A one-dimensional complex A₂B with contact forces

The real line holds two bosons A of mass 4 and charge −1 and one particle B of mass 3 and charge 6. H = Σpᵢ²/2mᵢ + Σgᵢⱼδ(xᵢ − xⱼ) over three pairs (ħ = 1), with the charges' products g(AA) = 1 and g(AB) = −6. Is A₂B stable, and where is the bottom E of its spectrum?

Decimal bounds, including those on the margin of stability, are rounded outwards (lower ones down, upper ones up). Percentages come from the printed bounds.

A pair of reduced mass μ has the cusp exp(−κ|x|), with κ = −μg: κ(AA) = −1 × 2 = −2 and κ(AB) = 6 × 12/7 = 72/7. So AB is bound at −½ × 72/7 × 6 = −216/7.

Hall–Post: the internal kinetic energy is the sum of the pairs' relative ones with weights (mᵢ + mⱼ)/11, and each weight divides that pair's energy. Dropping the AA repulsion leaves E ≥ −2 × (216/7)/(7/11) = −4752/49 ≥ −96.9796.

Barta: E is at least the least Hψ/ψ of any positive ψ. The product ψ of the three cusps cancels every δ, and decays in each gap at the rate a = Σκ of the pairs spanning it. With vᵢ = −∂ᵢ ln ψ/mᵢ, the two orderings up to reflection have
ordering | a | v | Hψ/ψ = −Σ½mv² | probability
AAB | 58/7, 144/7 | −29/14, −43/14, 48/7 | −841/98 − 1849/98 − 3456/49 = −4801/49 | 29/65
ABA | 58/7, 58/7 | −29/14, 0, 29/14 | −841/98 − 841/98 = −841/49 | 36/65
The least value, in AAB, proves E ≥ −4801/49 ≥ −97.9796. The probabilities go as 1/Πa, halved for ABA with no separate mirror image, and averaging gives E ≤ −4843/91 ≤ −53.2197.

The v need not be a gradient. Squaring ∂ᵢ + mᵢvᵢ proves E ≥ −max Σ½mv² whenever the separation speeds of two neighbours, before and after their exchange, add up to at least −2g: −2 for AA and 12 for AB. The optimum rounds to this, with v reversed and negated in mirror images.
ordering | v | Σ½mv²
AAB | −1.55, −2.55, 5.48 | 62.8556
ABA | −3.97, 0, 3.97 | 63.0436
In AAB, for instance, AA has 2 × (−1) = −2 and AB has 8.03 + 3.97 = 12 with ABA. Hence E ≥ −63.0436.

For an upper bound, let the rate in a gap depend freely on the two groups that it separates: a = 11.2 for A–AB and 18.5 for B–A₂.
ordering | probability | v | Σ½mv² | contacts Σga
AAB | 0.5477 | −2.8, −1.825, 37/6 | 79.38 | 11.2 − 111 = −99.8
ABA | 0.4523 | −2.8, 0, 2.8 | 31.36 | −67.2 − 67.2 = −134.4
The unrounded entries give E ≤ −57.7893, and sums of 3, 8 and 24 such functions, with identical particles told apart and then symmetrized, give −58.9469, −59.2598 and −59.2920 (0.77 s).

Against E ≤ −59.2920, relative gaps are 64% for Hall–Post, 65% for Barta and 6.1% for the unrounded v, whose bound is −62.9197 (7 ms). Dropping the AA repulsion lowers that to −67.794. Uncertified, the optimum's multipliers (and the trial state) give probability 0.659 (0.582) to AAB and 0.341 (0.418) to ABA, while ⟨δ⟩ is 4.10 (5.61) for AA and 10.83 (10.35) for AB.

Thresholds are −216/7 for A + AB and 0 for B + A₂. So A₂B is stable, by at least 28.4348 and at most 32.0626, against A + AB.